Weighted cluster bounds for the extended Hubbard model on the chain at n = 1

Spin-½ electrons move on an infinite one-dimensional lattice. The bonds are j–(j+1). Each site has two bonds.

  H = Σ_bonds [−t T_ij + V q_i q_j] + Σ_sites (U/2) q_i²,

with T_ij = Σ_σ (c†_iσ c_jσ + h.c.) and q_i = n_i − 1. Here t = 1, V = 2 and U = 10. There is n = 1 electron per site, and e is the ground-state energy per site. How well do clusters of 2 to 8 sites bound e from below?

Bounds are rounded outwards (lower ones down, upper ones up). Unless stated otherwise, gaps and percentages come from the printed numbers.

Single bonds. Sharing each site's terms equally among its bonds writes H as a sum of two-site operators h.
  1 per cell: h = −T_12 + 2 q_1 q_2 + 2.5(q_1² + q_2²). Its covalent and even ionic singlets form [[0, −2], [−2, 3]]. With N = 0 to 4 electrons the lowest levels are 7, 1.5, −1, 1.5 and 7.
The minima add, so e ≥ −1.

Upper bounds come from trial states. Uncorrelated sites, filled at random so as to minimize just the on-site terms, have energy 0. A Hartree–Fock state in a doubled cell (local spins up to 0.47, hardly any net spin) gives e ≤ −0.24519. Matrix-product states of bond dimension 16, 40 and 100 give e ≤ −0.32438, −0.32487 and −0.32493. A gap is the distance from a lower bound to −0.32493, relative to the energy 0.32493 gained over the uncorrelated sites.

Anderson's clusters. Averaging a ground state over the lattice's symmetries keeps its energy and gives equivalent terms equal means. So if a cluster operator h has the same total coefficient, for each type of term, as one cell of H, then e = ⟨h⟩, which is at least the lowest level λ of h over all sectors of particle number and Sᶻ. Particle–hole symmetry makes a chemical potential unnecessary. A cluster's means refer to the lowest state of h, or to a mixture if there are several. The table gives the lower bound on e when each total is shared equally, and when the shares are optimized.
row | sites | bonds | largest sector | equal weights | optimized | gap | seconds
(a) | 0 1 2 | 2 | 9 | −0.54548 | −0.41422 | 27% | <0.1
(b) | 0 1 2 3 | 3 | 36 | −0.50772 | −0.37401 | 15% | <0.1
(c) | 0 1 2 3 4 | 4 | 100 | −0.43848 | −0.34146 | 5.1% | 0.1
(d) | 0 1 2 3 4 5 | 5 | 400 | −0.42927 | −0.33857 | 4.2% | 0.3
(e) | 0 1 2 3 4 5 6 | 6 | 1225 | −0.40154 | −0.33184 | 2.1% | 0.9
(f) | 0 1 2 3 4 5 6 7 | 7 | 4900 | −0.39778 | −0.33163 | 2.1% | 8
Optimized, (b) with 4 sites beats every equal-weight row.

Number the sites as listed, from 1. Row (a) has bonds 12 23. Its optimized weights round to
  h = −(T_12 + T_23)/2 + 0.59(q_1² + q_3²)/2 + 4.41 q_2² + 2(q_1 q_2 + q_2 q_3)/2.
With 0, 1, 2, … electrons the lowest levels are about 7.00, 0.49, −0.22, −0.414, −0.22, 0.49, 7.00. The proved minimum gives e ≥ −0.41422.

Row (c) has bonds 12 23 34 45. Its optimized weights round to
  h = −0.33(T_12 + T_45)/2 − 0.67(T_23 + T_34)/2 + 2.84(q_2² + q_4²)/2 + 2.16 q_3² + 0.24(q_1 q_2 + q_4 q_5)/2 + 1.76(q_2 q_3 + q_3 q_4)/2.
The levels are about 7.00, 2.94, 1.07, −0.27, −0.331, −0.341, −0.331, −0.27, 1.07, 2.94, 7.00. The proved minimum gives e ≥ −0.34150. A separate certificate, not shown, has less rounded coefficients, and its own minimum over all particle numbers gives −0.34146.

Row (d) has bonds 12 23 34 45 56. Its optimized weights round to
  h = −0.17(T_12 + T_56)/2 − 0.5(T_23 + T_45)/2 − 0.33 T_34 + 1.59(q_2² + q_5²)/2 + 3.41(q_3² + q_4²)/2 + 0.22(q_1 q_2 + q_5 q_6)/2 + (q_2 q_3 + q_4 q_5)/2 + 0.78 q_3 q_4.
The levels are about 7.00, 3.65, 1.52, 0.55, −0.318, −0.326, −0.339, −0.326, −0.318, 0.55, 1.52, 3.65, 7.00. The proved minimum gives e ≥ −0.33857.

Row (e) has bonds 12 23 34 45 56 67. In its certificate, h is the sum over rows of the coefficient times the average of the operators.
operators | equal share | mean at equal shares (uncertified) | optimized coefficient, rounded
T_ij, total −1:
  T_12, T_67 | 1/3 | 0.89 | −0.14
  T_23, T_56 | 1/3 | 0.60 | −0.35
  T_34, T_45 | 1/3 | 0.73 | −0.51
q_i², total 5:
  q_1², q_7² | 2/7 | 0.06 | −0.01
  q_2², q_6² | 2/7 | 0.10 | 1.14
  q_3², q_5² | 2/7 | 0.09 | 2.42
  q_4² | 1/7 | 0.10 | 1.45
q_i q_j, total 2:
  q_1 q_2, q_6 q_7 | 1/3 | −0.06 | −0.02
  q_2 q_3, q_5 q_6 | 1/3 | −0.04 | 0.76
  q_3 q_4, q_4 q_5 | 1/3 | −0.05 | 1.26
The levels are about 7.00, 4.10, 2.15, 0.83, 0.22, −0.318, −0.331, −0.332, −0.331, −0.318, 0.22, 0.83, 2.15, 4.10, 7.00. The proved minimum gives e ≥ −0.33196. A separate certificate with less rounded coefficients gives −0.33184. Equal weights let ⟨T_12⟩ exceed ⟨T_23⟩ by 0.29, and the optimum brings both to about 0.63.

Reweighting (e) gains 0.06970, or 91% of its gap at equal weights. By the unrounded bounds of separate runs, reweighting only q_i² gives 55% of that gain, only T_ij gives 7% and only q_i q_j gives 3%. Reweighting all but q_i² gives 11%, all but T_ij gives 88% and all but q_i q_j gives 99%.

The gap 0.00691 of (e) splits among the terms of H by the difference of their uncertified means:
term | coefficient per site | mean in the bound | in the best trial state | part of the gap
T_ij | −1 | 0.62699 | 0.61193 | 0.0151
q_i² | 5 | 0.07339 | 0.07134 | −0.0103
q_i q_j | 2 | −0.03590 | −0.03485 | 0.0021

Result: −0.33163 ≤ e ≤ −0.32493, a gap of 2.1%. The lower bound comes from row (f), by a separate certificate that is not shown. The best mean-field energy found, −0.24519, is too high by 0.07974 to 0.08644.